The 5gσ level of CB¹⁰⁺ at R = 6 bohr

An electron in ℝ³ has H = −½Δ − 6/r_A − 5/r_B in atomic units, with A and B fixed 6 apart. In ξ = (r_A+r_B)/6 and η = (r_B−r_A)/6, 5gσ has axial angular momentum m = 0, no node in ξ and 4 nodes in η. We enclose the 5gσ eigenvalue E.

Bounds are rounded outwards (lower ones down, upper ones up). Gaps and percentages come from the printed numbers, unless stated otherwise.

At R = 0 the level is the 5g state of charge 11, at −121/50. 1sσ, 2pσ, 3dσ, 4fσ and 5gσ never cross, so at large R they end at −18 (n = 1 on A), −25/2 (n = 1 on B), −9/2 (n = 2 on A), −25/8 (n = 2 on B) and −2 (n = 3 on A), 5gσ with parabolic numbers n₁ = 0, n₂ = 2. The multipole series −2 − 5/R − 15/(2R²) − 10/R³ estimates −3.088, without proof.

With E = −(1/18)p², 2r_Ar_B(H−E) splits into
X = −∂(ξ²−1)∂ + p²(ξ²−1) − 66ξ on ξ > 1 and Y = −∂(1−η²)∂ + p²(1−η²) − 6η on |η| < 1.
Let α be X's lowest eigenvalue, and β Y's fifth. Both grow with p, and they cancel at the p of 5gσ. So any p and λ with α ≥ λ ≥ −β prove E ≥ −(1/18)p², and the reverse inequalities prove the reverse.

For a lower bound take p = 7.62 and λ = −54.8, and put ν = 66/2p = 550/127 and x = 15.24(ξ−1). Expand in Laguerre functions, f = e^(−x/2) Σ cₖLₖ(x). X is the diagonal 30.48(k+1/2) − ν(ν−1) − 66, plus D†D with D = x d/dx + x/2 − 423/127. D†D is a sum of squares that link neighbouring k. Dropping the squares that reach k ≥ 2 can only lower X + 54.8. It leaves a diagonal tail ≥ 50.5 and this form, exact in the proof and rounded here:
−10.38c₀² + 20.10c₁² + (3.331c₀ + c₁)².
Gaussian elimination, here and below on the exact form, gives the pivots 0.709 (c₀), 5.46 (c₁). Each negative one counts an eigenvalue under λ, and with no negative pivot, α ≥ −54.8.

On series Σ (2l+1)uₗPₗ(η) of Legendre polynomials, Y − 54.8 has the form Σ [(2l+1)(l²+l−60.8)uₗ² + 6(l+1)(uₗ−uₗ₊₁)² + 58.0644(l+1)(l+2)(uₗ−uₗ₊₂)²/(2l+3)]. Dropping the squares that reach l ≥ 10 leaves a tail ≥ 49.2 and this symmetric 10×10 band matrix:
l | diagonal | to l+1 | to l+2 | pivot
0 | −16.09 | −6 | −38.71 | −16.1
1 | −88.72 | −12 | −69.68 | −86.5
2 | −105.8 | −18 | −99.54 | −12.6
3 | −100.9 | −24 | −129.0 | −13.0
4 | −55.30 | −30 | −158.4 | 2117
5 | 43.82 | −36 | −187.6 | 449
6 | 208.7 | −42 | −216.8 | 155
7 | 451.5 | −48 | −245.9 | 309
8 | 509.2 | −54 | – | 91.4
9 | 854.7 | – | – | 207
With 4 negative pivots, β ≥ 54.8 and E ≥ −(1/18)(7.62)² ≥ −3.23.

For an upper bound keep every square, but set the coefficients with k ≥ 2 or l ≥ 10 to zero, which can only raise α and β. At p = 7.5, λ = −54.5 and ν = 22/5, X + 54.5 gives
−11.46c₀² + 18.54c₁² + (3.4c₀ + c₁)² + (2.4c₁)²,
which is about −0.30 at (c₀, c₁) = (4, −1), so α < −54.5. Y − 54.5 gives Σ [(2l+1)(l²+l−60.5)uₗ² + 6(l+1)(uₗ−uₗ₊₁)² + 56.25(l+1)(l+2)(uₗ−uₗ₊₂)²/(2l+3)]:
l | diagonal | to l+1 | to l+2 | pivot
0 | −17 | −6 | −37.5 | −17.0
1 | −90 | −12 | −67.5 | −87.9
2 | −108.6 | −18 | −96.43 | −25.8
3 | −105 | −24 | −125 | −39.3
4 | −60.66 | −30 | −153.4 | 355
5 | 37.23 | −36 | −181.7 | 345
6 | 200.9 | −42 | −210 | 97.4
7 | 442.5 | −48 | −238.2 | 241
8 | 773.9 | −54 | – | 24.9
9 | 1207 | – | – | −3102
With 5 negative pivots, β < 54.5 and E < −3.12.

Keeping N Laguerre and L Legendre terms, and tuning p, gives these bounds on E. The spreads are the distances between the two bounds on α, and on β, at the true p.
N | L | α spread | β spread | lower | upper | gap/(−E) | time
0 | 0 | – | – | −38.1 | none | – | 5 ms
2 | 6 | 0.1 | 24 | −5.09 | −2.82 | 72% | 8 ms
2 | 8 | 0.1 | 5 | −3.41 | −3.08 | 10% | 9 ms
2 | 10 | 0.1 | 0.7 | −3.206 | −3.153 | 1.7% | 8 ms
3 | 12 | 0.0003 | 0.02 | −3.1598 | −3.1584 | 0.044% | 10 ms
3 | 14 | 0.0003 | 0.0002 | −3.158596 | −3.158563 | 0.0010% | 9 ms
4 | 16 | 4×10⁻⁸ | 2×10⁻⁶ | −3.15856655 | −3.15856644 | 3.5×10⁻⁶% | 8 ms
The first row, with no squares, solves 2p + 33/p − 1089/p² = 52. With long cuts but one whole group of squares omitted, the bound is −29.7 without p²(1−η²) (840% too low), −3.75 without D†D (19% too low) and −3.45 without 6(1−η) (9.2% too low). The estimate −3.088 was 2.2% too high.

Uncertified, the eigenfunctions of X and Y for 5gσ have ⟨ξ⟩ = 1.086, ⟨ξ²⟩ = 1.187, ⟨η⟩ = 0.365 and ⟨η²⟩ = 0.312. So ⟨1/r_A⟩ = (1/3)(1.086 + 0.365)/(1.187 − 0.312) = 0.553, ⟨1/r_B⟩ = (1/3)(1.086 − 0.365)/(1.187 − 0.312) = 0.275. Their unrounded values give ⟨−½Δ⟩ = 1.53 and, by the virial theorem, dE/dR = 0.27.

Going through the components of 5g, cuts that reach a gap of 0.01% before rounding give:
level | ξ, η nodes | p | N | L | E
5gσ | 0, 4 | 7.5 | 3 | 13 | [−3.1587, −3.1585]
5gπ | 0, 3 | 6.8 | 3 | 10 | [−2.5669, −2.5665]
5gδ | 0, 2 | 6.1 | 3 | 10 | [−2.0860, −2.0858]
5gφ | 0, 1 | 5.6 | 3 | 8 | [−1.7406, −1.7404]
5gγ | 0, 0 | 5.2 | 4 | 7 | [−1.4850, −1.4849]
This proves 5gσ < 5gπ < 5gδ < 5gφ < 5gγ.